Order of two Bloch levels at k = (1/2, 1/2, 0) in a body-centred tetragonal lattice with space group I4cm

A particle in the infinite continuum has H = −∇² + V, with

V = −0.4 C₁ + 0.4 C₂
C₁ = sin 2z
C₂ = sin 2x sin y sin z − sin x sin 2y sin z

The coordinates are the phases bᵢ·r of the conventional cell's reciprocal basis, so ∇² = ∂x² + ∂y² + 0.75∂z², with energies in units of ħ²b₁²/2m. Reciprocal vectors G = (h, j, l) have integer entries with h + j + l even, and |G|² = h² + j² + 0.75l².

At Bloch vector k = (1/2, 1/2, 0), sector A is odd under (x, y, z) → (−y, −x, z + π) and (−x, −y, z). Sector B is even under (−y, −x, z + π) and (−x, −y, z). Bound their lowest levels, E_A and E_B, and Δ = E_B − E_A.

Bounds are rounded outwards (lower ones down, upper ones up). Percentages, and bounds on Δ for this V, come from the printed numbers.

Term by term V ≥ −(0.4×1 + 0.4×2) = −1.2, and subdividing the cell proves V ≥ v = −0.882.

Sector A has symmetrized waves of kinetic energy 0.5, 1.25, 1.25, …, of which 15 are needed.

function | kinetic energy t | mean square
f₁ = sin(x/2 + y/2) | 0.5 | 1/2
f₂ = sin(3x/2 + y/2) sin z − sin(x/2 + 3y/2) sin z | 3.25 | 1/2
f₃ = sin(3x/2 + y/2) cos z − sin(x/2 + 3y/2) cos z | 3.25 | 1/2
f₄ = sin(x/2 + y/2) sin 2z | 3.5 | 1/4
f₅ = sin(3x/2 − 3y/2) sin z | 5.25 | 1/4
f₆ = sin(3x/2 − 3y/2) cos z | 5.25 | 1/4
f₇ = sin(5x/2 − y/2) sin z + sin(x/2 − 5y/2) sin z | 7.25 | 1/2
f₈ = sin(5x/2 − y/2) cos z + sin(x/2 − 5y/2) cos z | 7.25 | 1/2
f₉ = sin(5x/2 + 3y/2) sin z − sin(3x/2 + 5y/2) sin z | 9.25 | 1/2
f₁₀ = sin(5x/2 + 3y/2) cos z − sin(3x/2 + 5y/2) cos z | 9.25 | 1/2
f₁₁ = sin(3x/2 + y/2) cos 3z − sin(x/2 + 3y/2) cos 3z | 9.25 | 1/2
f₁₂ = sin(3x/2 − 3y/2) cos 3z | 11.25 | 1/4
f₁₃ = sin(x/2 + y/2) cos 4z | 12.5 | 1/4
f₁₄ = sin(5x/2 − y/2) cos 3z + sin(x/2 − 5y/2) cos 3z | 13.25 | 1/2
f₁₅ = sin(5x/2 + 3y/2) cos 3z − sin(3x/2 + 5y/2) cos 3z | 15.25 | 1/2

C₁f₁ = f₄
C₂f₁ = (1/4) f₂ − (1/2) f₅ + (1/4) f₇ − (1/4) f₉
Vf₁ = 0.1 f₂ − 0.4 f₄ − 0.2 f₅ + 0.1 f₇ − 0.1 f₉
C₁f₄ = (1/2) f₁ − (1/2) f₁₃
C₂f₄ = (1/8) f₃ − (1/4) f₆ + (1/8) f₈ − (1/8) f₁₀ − (1/8) f₁₁ + (1/4) f₁₂ − (1/8) f₁₄ + (1/8) f₁₅
Vf₄ = −0.2 f₁ + 0.05 f₃ − 0.1 f₆ + 0.05 f₈ − 0.05 f₁₀ − 0.05 f₁₁ + 0.1 f₁₂ + 0.2 f₁₃ − 0.05 f₁₄ + 0.05 f₁₅

So f₁ has energy θ = 0.5, and squared couplings (after normalization) w₂ = 0.1² = 0.01, w₄ = 0.4²/2 = 0.08, w₅ = 0.2²/2 = 0.02, w₇ = 0.1² = 0.01 and w₉ = 0.1² = 0.01. Orthogonal to f₁ and f₄, H ≥ t + v ≥ 1.25 − 0.882 = 0.368. So E = 0.367 is a lower bound if the Schur complement of H − E on f₁ and f₄ is nonnegative. Each other function lowers that by at most the product of its couplings over t + v − E, which leaves 1/2 × [[a, b], [b, c]], with
a = 0.133 − 0.01/2.001 − 0.02/4.001 − 0.01/6.001 − 0.01/8.001 ≥ 0.12
c = 1.5665 − 0.0025/2.001 − 0.005/4.001 − 0.0025/6.001 − 0.005/8.001 − 0.005/10.001 − 0.02/11.251 − 0.0025/12.001 − 0.0025/14.001 ≥ 1.5602
b = −0.2
As a > 0 and ac ≥ b², E_A ≥ 0.367. From above, f₁ + u f₄ has energy (0.5 − 0.4 u + 1.75 u²)/(1 + 0.5 u²), and u = 0.13 gives E_A ≤ 0.474.

Sector B starts at t = 0.5, 2.5, 3.25, …, of which twelve are needed.

function | t | mean square
g₁ = cos(x/2 + y/2) | 0.5 | 1/2
g₂ = cos(3x/2 + y/2) cos z − cos(x/2 + 3y/2) cos z | 3.25 | 1/2
g₃ = cos(3x/2 + y/2) sin z − cos(x/2 + 3y/2) sin z | 3.25 | 1/2
g₄ = cos(x/2 + y/2) sin 2z | 3.5 | 1/4
g₅ = cos(5x/2 − y/2) cos z − cos(x/2 − 5y/2) cos z | 7.25 | 1/2
g₆ = cos(5x/2 − y/2) sin z − cos(x/2 − 5y/2) sin z | 7.25 | 1/2
g₇ = cos(5x/2 + 3y/2) cos z − cos(3x/2 + 5y/2) cos z | 9.25 | 1/2
g₈ = cos(5x/2 + 3y/2) sin z − cos(3x/2 + 5y/2) sin z | 9.25 | 1/2
g₉ = cos(3x/2 + y/2) cos 3z − cos(x/2 + 3y/2) cos 3z | 9.25 | 1/2
g₁₀ = cos(x/2 + y/2) cos 4z | 12.5 | 1/4
g₁₁ = cos(5x/2 − y/2) cos 3z − cos(x/2 − 5y/2) cos 3z | 13.25 | 1/2
g₁₂ = cos(5x/2 + 3y/2) cos 3z − cos(3x/2 + 5y/2) cos 3z | 15.25 | 1/2

C₁g₁ = g₄
C₂g₁ = −(1/4) g₃ + (1/4) g₆ − (1/4) g₈
Vg₁ = −0.1 g₃ − 0.4 g₄ + 0.1 g₆ − 0.1 g₈
C₁g₄ = (1/2) g₁ − (1/2) g₁₀
C₂g₄ = −(1/8) g₂ + (1/8) g₅ − (1/8) g₇ + (1/8) g₉ − (1/8) g₁₁ + (1/8) g₁₂
Vg₄ = −0.2 g₁ − 0.05 g₂ + 0.05 g₅ − 0.05 g₇ + 0.05 g₉ + 0.2 g₁₀ − 0.05 g₁₁ + 0.05 g₁₂

Here θ = 0.5, and w₃ = 0.1² = 0.01, w₄ = 0.4²/2 = 0.08, w₆ = 0.1² = 0.01 and w₈ = 0.1² = 0.01. Keeping g₁ and g₄, with E = 0.4653 below 2.5 − 0.882:
a = 0.0347 − 0.01/1.9027 − 0.01/5.9027 − 0.01/7.9027 ≥ 0.02648
c = 1.51735 − 0.0025/1.9027 − 0.0025/5.9027 − 0.005/7.9027 − 0.02/11.1527 − 0.0025/11.9027 − 0.0025/13.9027 ≥ 1.51279
b = −0.2
As a > 0 and ac ≥ b², E_B ≥ 0.4653. From above, g₁ + u g₄ has energy (0.5 − 0.4 u + 1.75 u²)/(1 + 0.5 u²), and u = 0.13 gives E_B ≤ 0.4736.

So far −0.0087 ≤ Δ ≤ 0.1066, which leaves the order open. Now let P project on a sector's n functions of least kinetic energy, listed above or not. Ritz's upper bound ignores the rest. Schur's lower bound keeps the couplings to them, but lowers V to −0.882 among them. Aronszajn's lowers W = V + 0.882 ≥ 0 to WP(PWP)⁻¹PW, and also bounds the second level, which Temple's inequality needs.

sector | n | Ritz (upper) | Schur | Aronszajn | Temple | (upper − best lower)/splitting | time
A | 1 | 0.50 | 0.36 | 0.36 | no bound | 3335% | 5 ms
A | 3 | 0.500 | 0.449 | 0.452 | 0.252 | 1143% | 5 ms
A | 8 | 0.4700 | 0.4618 | 0.4619 | 0.3973 | 193% | 6 ms
A | 18 | 0.4643 | 0.4628 | 0.4629 | 0.4448 | 33% | 8 ms
A | 41 | 0.4630265 | 0.4630169 | 0.4630170 | 0.4627769 | 0.23% | 13 ms
A | 96 | 0.46301759 | 0.46301749 | 0.46301749 | 0.46301332 | 0.0024% | 32 ms
B | 1 | 0.500 | 0.454 | 0.456 | 0.401 | 1048% | 4 ms
B | 4 | 0.497 | 0.456 | 0.458 | 0.444 | 929% | 6 ms
B | 9 | 0.4700 | 0.4668 | 0.4669 | 0.4594 | 74% | 5 ms
B | 21 | 0.467263 | 0.467212 | 0.467212 | 0.466963 | 1.2% | 7 ms
B | 49 | 0.46721625 | 0.46721574 | 0.46721574 | 0.46721073 | 0.012% | 15 ms
B | 108 | 0.46721577 | 0.46721576 | 0.46721576 | 0.46721575 | 0.00024% | 38 ms

Hence 0.00419817 ≤ Δ ≤ 0.00419828, and A is lower. Among all the levels at this k (uncertified), E_A is band 1 and E_B is band 2.

First-order perturbation theory gives Δ = 0, missing the splitting. Second order gives 0.5 − 0.01/2.75 − 0.08/3 − 0.02/4.75 − 0.01/6.75 − 0.01/8.75 ≈ 0.462862 for A, which is provably too low, by about 3.7% of |Δ|. For B it gives 0.5 − 0.01/2.75 − 0.08/3 − 0.01/6.75 − 0.01/8.75 ≈ 0.467073, which is provably too low, by about 3.4% of |Δ|.

By Hellmann–Feynman, ⟨C⟩ is a level's slope in that term's amplitude. Every term has mean 0 in f₁ and g₁. The means in the converged states are uncertified, and the last column is proved.

term | mean in state A | in state B | Δ without the term
C₁ | 0.13 | 0.13 | [0.00418, 0.00419]
C₂ | −0.05 | −0.03 | [−0.000001, 0.000001]